The order of the levels of a linear potential with a Yukawa centre

In the continuum in three dimensions, H = −∇² + V(r) (ħ = 1, mass ½), with V(r) = r − e^(−2r)/r. A level's label starts with its number of radial nodes plus one. In what order do the lowest levels come, and how short a proof does each step have?

Bounds are rounded outwards (lower ones down, upper ones up), and each staircase's heights away from the curve that it bounds, sometimes with an extra margin. Gaps between levels come from the printed numbers.

At a fixed energy ε, w = √r times the radial function obeys w″ = Qw in the variable ln r, with Q = (ℓ + ½)² + r²(V − ε). By Sturm's theorem its zeros count the sector's levels below ε, and raising Q can only remove zeros. So a staircase above Q can prove that one level is below ε, and a staircase below Q that the next is above. The table lists consecutive levels from a validated integration, with the running number of states, not counting spin. It then gives the uncertified kinetic energy, the gap to the next level, between the middles of their intervals and relative to the lower one's kinetic energy, a separating ε, and the fewest steps found for the two staircases, with at most 60 each and round radii.

level | E between | states | ⟨T⟩ | gap | ε | steps
1s | 2.1700 and 2.1701 | 1 | 0.930 | 125% | 3 | 5 + 4
1p | 3.335 and 3.336 | 4 | 1.15 | 55% | 3.5 | 15 + 9
2s | 3.971 and 3.972 | 5 | 1.45 | 19% | 4.1 | 41 + 10
1d | 4.241 and 4.242 | 10 | 1.43 | 43% | 4.5 | 10 + 10
2p | 4.858 and 4.859 | 13 | 1.65 | 12% | 4.99 | 35 + 25
1f | 5.048 and 5.049 | 20 | 1.69 | 22% | 5.16 | 18 + 26
3s | 5.425 and 5.426 | 21 | 1.91 | 10% | – | none found
2d | 5.621 and 5.622 | 26 | 1.89 | 9.1% | 5.74 | 34 + 26
1g | 5.793 and 5.794 | 35 | 1.93 | – | – | –

Three of these pairs of staircases are written out below. On a step of height ±k², let a be k times its length in ln r. Then y = w′/w becomes k(y + k tanh a)/(k + y tanh a) for +k², and k(y − k tan a)/(k + y tan a) for −k². A finite first step starts w at y = k, and the last step adds a zero if it's entered with y < −k. A wall is an infinitely high step, which starts w at zero or ends the count. Each row gives the radius where a step ends, its height (proved in interval arithmetic), a, the new y and the zeros so far. The proof itself uses unrounded a and y.

For 1p < 3.5, Q = 2.25 − 3.5r² + r³ − r e^(−2r), and a staircase above Q must give at least one zero:
r | height | a | y | zeros
0.56 | 2.26 | – | 1.503 | 0
0.82 | 1.15 | 0.4090 | 1.243 | 0
1 | 0.29 | 0.1069 | 1.044 | 0
1.2 | −0.38 | 0.1124 | 0.8181 | 0
1.4 | −1.17 | 0.1667 | 0.5642 | 0
1.55 | −1.95 | 0.1421 | 0.3445 | 0
1.75 | −2.5 | 0.1919 | 0.03579 | 0
1.95 | −3.16 | 0.1924 | −0.3092 | 0
2.65 | −3.68 | 0.5884 | −1.781 | 0
2.95 | −2.54 | 0.1709 | −2.547 | 0
3.3 | 0.07 | 0.02966 | −3.554 | 0
3.7 | 4.99 | 0.2556 | −4.975 | 0
4.2 | 14.6 | 0.4843 | −7.857 | 0
5.2 | 48.22 | 1.483 | 77.05 | 1
∞ | wall | – | – | 1

For 2s > 3.5, Q = 0.25 − 3.5r² + r³ − r e^(−2r), and a staircase below Q must give at most one zero:
r | height | a | y | zeros
0.11 | 0.12 | – | 0.3464 | 0
0.255 | −0.12 | 0.2913 | 0.1866 | 0
0.43 | −0.5 | 0.3695 | −0.07913 | 0
0.62 | −1.04 | 0.3732 | −0.4934 | 0
0.84 | −1.79 | 0.4063 | −1.271 | 0
1.15 | −2.98 | 0.5422 | −4.152 | 0
3.4 | −6.13 | 2.684 | −1.606 | 1
4.2 | −0.91 | 0.2016 | −2.745 | 1
∞ | 12.59 | – | k ≈ 3.548 | 1

For 1d < 4.5, Q = 6.25 − 4.5r² + r³ − r e^(−2r), and a staircase above Q must give at least one zero:
r | height | a | y | zeros
1.15 | 6.26 | – | 2.502 | 0
1.55 | 1.71 | 0.3903 | 1.746 | 0
1.9 | −0.9 | 0.1932 | 1.148 | 0
2.2 | −3.17 | 0.2610 | 0.5733 | 0
2.55 | −4.9 | 0.3268 | −0.1628 | 0
3.4 | −6.44 | 0.7301 | −2.582 | 0
3.9 | −2.87 | 0.2324 | −4.667 | 0
4.5 | 6.25 | 0.3578 | −10.60 | 0
6 | 60.26 | 2.233 | 9.008 | 1
∞ | wall | – | – | 1

For 2p > 4.5, Q = 2.25 − 4.5r² + r³ − r e^(−2r), and a staircase below Q must give at most one zero:
r | height | a | y | zeros
0.54 | 0.9 | – | 0.9487 | 0
0.82 | −0.4 | 0.2642 | 0.5531 | 0
1.05 | −1.7 | 0.3224 | 0.1030 | 0
1.25 | −3 | 0.3020 | −0.4286 | 0
1.5 | −4.6 | 0.3910 | −1.431 | 0
1.85 | −6.9 | 0.5509 | −4.575 | 0
4 | −11.3 | 2.592 | −1.373 | 1
4.6 | −5.8 | 0.3366 | −2.767 | 1
5.4 | 4.3 | 0.3325 | −3.675 | 1
∞ | 28.4 | – | k ≈ 5.329 | 1

For 1f < 5.16, Q = 12.25 − 5.16r² + r³ − r e^(−2r), and a staircase above Q must give at least one zero:
r | height | a | y | zeros
1.25 | 12.26 | – | 3.501 | 0
1.6 | 6.04 | 0.6067 | 2.728 | 0
1.85 | 3.08 | 0.2548 | 2.281 | 0
2.05 | 0.88 | 0.09630 | 1.922 | 0
2.25 | −0.85 | 0.08583 | 1.563 | 0
2.45 | −2.5 | 0.1346 | 1.189 | 0
2.65 | −4.03 | 0.1575 | 0.7955 | 0
2.85 | −5.38 | 0.1688 | 0.3782 | 0
3.1 | −6.52 | 0.2147 | −0.1730 | 0
3.7 | −7.55 | 0.4862 | −1.681 | 0
4 | −6.31 | 0.1958 | −2.513 | 0
4.3 | −3.65 | 0.1382 | −3.401 | 0
4.6 | 0.41 | 0.04318 | −4.376 | 0
4.9 | 6.01 | 0.1549 | −5.510 | 0
5.3 | 16.19 | 0.3157 | −7.362 | 0
5.9 | 38.01 | 0.6612 | −12.30 | 0
7.3 | 126.3 | 2.393 | 16.36 | 1
∞ | wall | – | – | 1

For 3s > 5.16, Q = 0.25 − 5.16r² + r³ − r e^(−2r), and a staircase below Q must give at most two zeros:
r | height | a | y | zeros
0.041 | 0.2 | – | 0.4472 | 0
0.105 | 0.1 | 0.2974 | 0.3824 | 0
0.2 | −0.1 | 0.2038 | 0.2536 | 0
0.245 | −0.2 | 0.09076 | 0.2025 | 0
0.31 | −0.4 | 0.1488 | 0.1027 | 0
0.4 | −0.7 | 0.2133 | −0.07642 | 0
0.45 | −0.9 | 0.1117 | −0.1845 | 0
0.51 | −1.2 | 0.1371 | −0.3437 | 0
0.58 | −1.5 | 0.1575 | −0.5633 | 0
0.68 | −2 | 0.2250 | −0.9759 | 0
0.79 | −2.7 | 0.2464 | −1.633 | 0
0.92 | −3.5 | 0.2850 | −2.931 | 0
1.1 | −4.8 | 0.3915 | −8.563 | 0
1.65 | −9.4 | 1.243 | 2.436 | 1
1.85 | −11.2 | 0.3829 | 0.8417 | 1
2.05 | −12.9 | 0.3687 | −0.5007 | 1
2.25 | −14.6 | 0.3557 | −2.018 | 1
2.5 | −16.4 | 0.4267 | −4.990 | 1
4.1 | −20.2 | 2.223 | 0.3630 | 2
4.5 | −17.6 | 0.3905 | −1.317 | 2
4.8 | −13.2 | 0.2345 | −2.392 | 2
5.1 | −8.1 | 0.1725 | −3.384 | 2
5.4 | −1.4 | 0.06763 | −4.296 | 2
5.8 | 7.2 | 0.1917 | −5.437 | 2
6.3 | 21.7 | 0.3852 | −6.522 | 2
∞ | 45.4 | – | k ≈ 6.738 | 2